Weighted clusters for the spin-1 Heisenberg model with single-ion anisotropy on the hyperkagome lattice, Δ = 1, D = 2

Spins 1 sit on the infinite hyperkagome lattice (corner-sharing triangles in three dimensions). Its 3D cell has six sites (A1 to A6), and A4(0,1,0) is A4 shifted by (0,1,0) cells. Each cell's twelve bonds are equivalent, with J = 1: A1–A2, A1–A3, A1–A4, A1–A5, A2–A4(0,1,0), A2–A5, A2–A6(1,1,0), A3–A4, A3–A5(0,0,1), A3–A6, A4–A6(1,0,0), A5–A6(0,0,−1).
H = Σ J (SˣᵢSˣⱼ + SʸᵢSʸⱼ + Δ SᶻᵢSᶻⱼ) + D Σ (Sᶻᵢ)² counts each bond once, with Δ = 1, D = 2 and ħ = 1. Bound the ground-state energy per site, e.

Bounds are rounded outwards (lower ones down, upper ones up). Gaps and percentages come from the printed numbers.

Let t be the mean of ⟨SˣSˣ + SʸSʸ⟩ over the bonds, z that of ⟨SᶻSᶻ⟩ over the bonds and q that of ⟨(Sᶻ)²⟩ over the sites. Then e = 2t + 2z + 2q. One bond splits by its total Sᶻ, with levels −2, 1, −1, −1, 1, 1. (Sᶻ)² is 0 or 1. Term by term, e ≥ −2 × 2 = −4.0000.

Any state bounds e from above. These repeat a unit along the given cell vectors, perhaps with commuting or disjoint gates on top, so that interval arithmetic can evaluate them on the infinite lattice.
optimized unit | repeated by | e ≤
six unentangled spins | (1,0,0) (0,1,0) (0,0,1) | −0.25 + 10⁻⁶
two 9-site clusters | (1,1,−1) (1,0,1) (0,1,1) | −0.4508
two 9-site clusters joined by four 3-site gates | (1,1,−1) (1,0,1) (0,1,1) | −0.6090

For Anderson's cluster bound, spread one cell's total couplings, 12 for t, 12 for z and 12 for q, over the matching terms in a cluster, to make an operator W. Averaged over its symmetry copies, ⟨W⟩ = 6e in the ground state, so e ≥ λ/6 for its lowest eigenvalue λ. The weights can be tuned, and other terms added with weights that cancel over equivalent places, since neither changes that average. These are five of 22 clusters tried with tuned weights, each the best trade-off of bound and simplicity in its size range, except IV, picked as a weaker contrast:
I, A1 with three of its four neighbours: A1, A2, A5, A3
II, A1 with its four neighbours: A1, A2, A3, A4, A5
III, a triangle with four of its six neighbours: A1, A2, A5, A3, A3(0,0,−1), A4, A6(0,0,−1)
IV, a bond with three of its five neighbours and two further sites: A1, A2, A5, A4, A4(0,1,0), A1(0,1,0), A2(0,−1,0)
V, a triangle with its six neighbours: A1, A2, A5, A3, A4, A3(0,0,−1), A4(0,1,0), A6(0,0,−1), A6(1,1,0)

The table has certified lower bounds on e, with the number of free weights in brackets. The gap is from a row's best bound to the best trial state's energy, relative to 1.9423, that state's depth below the infinite-temperature energy 4/3.
cluster | sites | bonds | equal weights | tuned weights | added pair terms | added three-site terms | gap | seconds
I | 4 | 4 | −1.1289 | −0.8208 (9) | −0.8169 (12) | −0.8160 (20) | 11% | 0.2
II | 5 | 6 | −0.8359 | −0.7266 (3) | −0.7057 (4) | −0.7037 (6) | 4.9% | 0.6
III | 7 | 9 | −0.8074 | −0.6941 (11) | −0.6775 (21) | −0.6699 (69) | 3.1% | 5
IV | 7 | 7 | −1.3665 | −0.8038 (9) | −0.7982 (18) | −0.7896 (54) | 9.3% | 7
V | 9 | 12 | −0.7929 | −0.6735 (5) | −0.6675 (7) | not run | 3.0% | 13
On V, tuned weights close 65% of the gap from −0.7929 and added pair terms 3.3%. The 5 sites of II beat the 7 of IV by 0.0859.

Number the sites of V from 1 to 9. Each row's terms share its weight evenly.
for | terms | equal weight | mean in a ground state of that W | tuned weight
t | 1–2, 1–3, 2–3 | 3 | −0.482 | 5.12
t | 1–4, 1–5, 2–7, 2–9, 3–6, 3–8 | 6 | −0.464 | 5.43
t | 4–5, 6–8, 7–9 | 3 | −0.596 | 1.45
z | 1–2, 1–3, 2–3 | 3 | −0.054 | 9.24
z | 1–4, 1–5, 2–7, 2–9, 3–6, 3–8 | 6 | −0.053 | 3.23
z | 4–5, 6–8, 7–9 | 3 | −0.079 | −0.47
q | 1, 2, 3 | 4 | 0.217 | 12.31
q | 4, 5, 6, 7, 8, 9 | 8 | 0.139 | −0.31
Equal weights let t be −0.596 on 4–5 but −0.464 on the equivalent 1–4. Tuning gives these two terms the weights 0.48 and 0.91, and both means become −0.468 in a mixture of the tuned W's lowest states. For total Sᶻ = 0, 1, 2, 3, 4, W's lowest levels are −4.0406, −3.9693, −3.8970, −3.8402, −3.6858, and no other sector goes below the least of them. With these rounded weights, interval Cholesky factorization proves W ≥ −4.0406, so e ≥ −0.6735.

That optimum still tells apart operators that the lattice makes equivalent. Added terms equalize the set below.
added terms | mean beforehand | weight
(Sᶻ₁)²(Sᶻ₂)², (Sᶻ₁)²(Sᶻ₃)², (Sᶻ₂)²(Sᶻ₃)² | 0.060 | −0.22
(Sᶻ₁)²(Sᶻ₄)², (Sᶻ₁)²(Sᶻ₅)², (Sᶻ₂)²(Sᶻ₇)², (Sᶻ₂)²(Sᶻ₉)², (Sᶻ₃)²(Sᶻ₈)², (Sᶻ₃)²(Sᶻ₆)² | 0.060 | −1.65
(Sᶻ₄)²(Sᶻ₅)², (Sᶻ₆)²(Sᶻ₈)², (Sᶻ₇)²(Sᶻ₉)² | 0.098 | 1.87
The eight earlier weights are now 6.33, 4.43, 1.24, 4.72, 6.54, 0.74, 12.31, −0.31. With this rounding, W ≥ −4.0051, so e ≥ −0.6676, a gain of 0.0059. The table's −0.6675 comes from a separate certificate, with the weights tuned to seven decimals.

The best lower bound is the table's entry for V with added pair terms, whose certificate isn't printed. So −0.6675 ≤ e ≤ −0.6090, which is 0.3590 to 0.4175 below the unentangled state's −0.25.
uncertified mean | optimum of cluster V | best trial state | difference × coefficient in e
t | −0.4643 | −0.4208 | 0.0870
z | −0.0450 | −0.0373 | 0.0154
q | 0.1757 | 0.1536 | −0.0442
The last column adds up to 0.0582, which differs from cluster V's gap of 0.0585 owing to rounding.

Retuning cluster III, without added terms, at other values of D gives these bounds, beside its uncertified means:
D | e ≥ | t | z | q
0.5 | −1.2400 | −0.54 | −0.23 | 0.61
1 | −0.9517 | −0.54 | −0.20 | 0.54
1.5 | −0.7924 | −0.50 | −0.06 | 0.22
2.5 | −0.6138 | −0.45 | −0.04 | 0.15
3 | −0.5477 | −0.42 | −0.03 | 0.12
4 | −0.4469 | −0.37 | −0.02 | 0.08
Used as a trial state at another D, the original ground state has energy e + (q)(D − 2), which can't be below that row's bound. Since e ≤ −0.6090, D = 4 gives q ≥ (−0.4469 + 0.6090)/2 ≥ 0.081 and D = 1 gives q ≤ (−0.9517 + 0.6090)/(−1) ≤ 0.343.